Contact wells on a network of wires

(a) A network has the vertices A, B, C, D, wires of lengths AB = 2, BC = 2, BD = 1 and AD = 2, and one infinite lead at C and one infinite lead at D. A continuous ψ on it has the energy ∫ψ′² − Σgᵢψ(i)², with g = (2, 3, 1, 2) at the vertices. Enclose the lowest energy E₀.
(b) As in (a), with g = (2, 3, 1, 3).

Bounds are rounded outwards (lower ones down, upper ones up). Gaps and percentages come from the rounded numbers as printed.

(a) At fixed values v on the wells, the least ∫(ψ′² + κ²ψ²) is κv·Mv. A stretch of length L adds coth κL to M's diagonal at both ends and −1/sinh κL between them, and a half-line adds 1. So E₀ ≥ −κ² exactly when κM − diag g ≥ 0, and as no off-diagonal entry is positive it is enough that κ(Mv)ᵢ ≥ gᵢvᵢ for one positive v. Rational e^κ makes M rational.

κ = ln 4 gives (coth, 1/sinh) = (17/15, 8/15) for L = 1 and (257/255, 32/255) for L = 2. With v = (1, 1, 1, 1),
  (30/17) ln 4 ≥ 2, as (Mv)₁ = 514/255 − 32/255 − 32/255 = 30/17
  (201/85) ln 4 ≥ 3, as (Mv)₂ = −32/255 + 803/255 − 32/255 − 8/15 = 201/85
  (32/17) ln 4 ≥ 1, as (Mv)₃ = −32/255 + 512/255 = 32/17
  (211/85) ln 4 ≥ 2, as (Mv)₄ = −32/255 − 8/15 + 267/85 = 211/85
so E₀ ≥ −ln²4 > −1.922.

κ = ln(10/3) gives (coth, 1/sinh) = (109/91, 60/91) for L = 1 and (10081/9919, 1800/9919) for L = 2. With v = (3, 3, 1, 2),
  (51486/9919) ln(10/3) ≥ 6, as (Mv)₁ = 60486/9919 − 5400/9919 − 3600/9919 = 51486/9919
  (75849/9919) ln(10/3) ≥ 9, as (Mv)₂ = −5400/9919 + 96129/9919 − 1800/9919 − 120/91 = 75849/9919
  (14600/9919) ln(10/3) ≥ 1, as (Mv)₃ = −5400/9919 + 20000/9919 = 14600/9919
  (38742/9919) ln(10/3) ≥ 4, as (Mv)₄ = −5400/9919 − 180/91 + 63762/9919 = 38742/9919
so E₀ ≥ −ln²(10/3) > −1.450.

κ = ln 3 gives (coth, 1/sinh) = (5/4, 3/4) for L = 1 and (41/40, 9/40) for L = 2. Then v = (1, 1, 0, 1) has Mv = (8/5, 93/40, −9/40, 23/10), and κv·Mv = (8/5 + 93/40 + 23/10) ln 3 < 2 + 3 + 2 = Σgv². So E₀ ≤ −ln²3 < −1.206.

So −1.450 ≤ E₀ ≤ −1.206, a gap of 18% of |E₀|. Numerically (uncertified) E₀ ≈ −1.3349. On the same scale the lower bounds −1.922 and −1.450 miss it by 44% and 8.6%, and the upper by 9.7%.

(b) κ = ln(7/2) gives (coth, 1/sinh) = (53/45, 28/45) for L = 1 and (2417/2385, 392/2385) for L = 2. With v = (4, 5, 1, 5),
  (15416/2385) ln(7/2) ≥ 8, as (Mv)₁ = 19336/2385 − 392/477 − 392/477 = 15416/2385
  (5767/477) ln(7/2) ≥ 15, as (Mv)₂ = −1568/2385 + 7643/477 − 392/2385 − 28/9 = 5767/477
  (2842/2385) ln(7/2) ≥ 1, as (Mv)₃ = −392/477 + 4802/2385 = 2842/2385
  (9689/795) ln(7/2) ≥ 15, as (Mv)₄ = −1568/2385 − 28/9 + 2537/159 = 9689/795
so E₀ ≥ −ln²(7/2) > −1.570.

κ = ln(10/3) gives (coth, 1/sinh) = (109/91, 60/91) for L = 1 and (10081/9919, 1800/9919) for L = 2. Then v = (1, 1, 0, 1) has Mv = (182/109, 23703/9919, −1800/9919, 3363/1417), and κv·Mv = (182/109 + 23703/9919 + 3363/1417) ln(10/3) < 2 + 3 + 3 = Σgv². So E₀ ≤ −ln²(10/3) < −1.449.

So −1.570 ≤ E₀ ≤ −1.449, a gap of 7.9% of |E₀|. Numerically (uncertified) E₀ ≈ −1.5344. On the same scale the lower bound misses it by 2.3%, and the upper by 5.6%.